An electron and a repulsive charge in a disc with a magnetic field: local-energy bounds

In effective atomic units, H = ½(−i∇ + A)² + 1/r acts in the 2D continuum region r < 1.5, with ψ = 0 at r = 1.5. The vector potential A_φ = r describes a uniform field B = 2. States go as e^(imφ). Bound E, the lowest level with m = −1, from both sides. Levels are counted within that sector.

Bounds, including intermediate ones, are rounded outwards (lower ones down, upper ones up). Gaps and shortfalls come from the printed numbers.

Here ½(m/r + A_φ)² = 0.5/r² − 1 + ½r². Since 1/r − 1 + ½r² ≥ 0.5, and the lowest level without it is at least 3.262, E ≥ 3.762.

Put r = 1.5x and write the radial function as r f(x). On 0 < x < 1,
  Hf = [−16x f″ − 48f′ + (48 − 72x + 81x³)f]/(72x).
The boundary condition is f(1) = 0. If f > 0 inside, E lies between the extremes of the local energy e = Hf/f (Barta). For e to stay finite, f needs f′(0) = f(0) (the cusp) and f″(1) = −3f′(1).

For f = a₀ + a₁x + a₂x² + a₃x³ that means a₀ − a₁ = 0, a₀ + a₁ + a₂ + a₃ = 0 and 3a₁ + 8a₂ + 15a₃ = 0, so f = 7 + 7x − 27x² + 13x³ = (1 − x)(7 + 14x − 13x²). Then e = (1096 − 544x + 501x² + 378x³ − 351x⁴)/(168 + 336x − 312x²), which is least near x = 0.51 and greatest at x = 0, so 3.77 ≤ E ≤ 137/21.

Degree 7 allows:
  f = (1 − x)(16 + 32x − 7x² − 39x³ − 3x⁴ + 30x⁵ − 11x⁶) = 16 + 16x − 39x² − 32x³ + 36x⁴ + 33x⁵ − 41x⁶ + 11x⁷,
  f′ = 16 − 78x − 96x² + 144x³ + 165x⁴ − 246x⁵ + 77x⁶,
  f″ = −78 − 192x + 432x² + 660x³ − 1230x⁴ + 462x⁵,
  72x·Hf = 4608x + 4656x² − 11256x³ − 13152x⁴ + 27321x⁵ − 18024x⁶ + 6396x⁷ + 1881x⁸ − 3321x⁹ + 891x¹⁰,
  e = (1536 + 3088x − 664x² − 5048x³ + 4059x⁴ − 1949x⁵ + 183x⁶ + 810x⁷ − 297x⁸)/(384 + 768x − 168x² − 936x³ − 72x⁴ + 720x⁵ − 264x⁶).
Expand both polynomials in x^j(1 − x)^(8 − j):
j | numerator | denominator | ratio
0 | 1536 | 384 | 4.0000
1 | 15376 | 3840 | 4.0042
2 | 63960 | 15960 | 4.0075
3 | 141832 | 35688 | 3.9742
4 | 184459 | 46488 | 3.9679
5 | 144623 | 36096 | 4.0066
6 | 66106 | 16464 | 4.0152
7 | 16245 | 4104 | 3.9583
8 | 1718 | 432 | 3.9769
The denominators are positive, so f has no other zero and e is a weighted mean of the ratios. Rows 7 and 6 prove 3.9583 ≤ E ≤ 4.0152. Subdivision sharpens that to 3.9737 ≤ E ≤ 4.0019, with e least near x = 0.96.

The next level in the sector is Δ ≈ 8.05 higher. Polynomials fitted to flatten e about a numerical solution's energy, checked exactly, give:
degree | lower | upper | gap/Δ | seconds
5 | 3.91 | 4.08 | 0.021 | 0.009
7 | 3.9844 | 3.9943 | 0.0012 | 0.01
9 | 3.98910 | 3.98948 | 4.7e-5 | 0.01
11 | 3.9892880 | 3.9892976 | 1.2e-6 | 0.02
14 | 3.989292798 | 3.989292818 | 2.5e-9 | 0.03

At E ≈ 3.989 the eigenfunction's series begins 1 + x − 2.43x² − 1.98x³ + 2.24x⁴ + 1.61x⁵, and f/16 begins 1 + x − 2.44x² − 2x³ + 2.25x⁴ + 2.06x⁵. The printed f of degree 7 has ⟨r⟩ ≈ 0.8479, against 0.8480 for the eigenfunction (both uncertified). Its bounds are 0.0035 Δ apart, while its mean energy is only 3.4e-8 Δ above E (from unrounded values). The comparison bound falls short of the best upper bound by 0.028 Δ (potential's minimum).

The sector's lowest level of H + gr² is concave in g, with slope ⟨r²⟩. Local-energy bounds put it above 4.06702 at g = 0.1, above 3.91114 at g = −0.1 and below 3.98930 at g = 0. The two chords give 0.7772 ≤ ⟨r²⟩ ≤ 0.7816.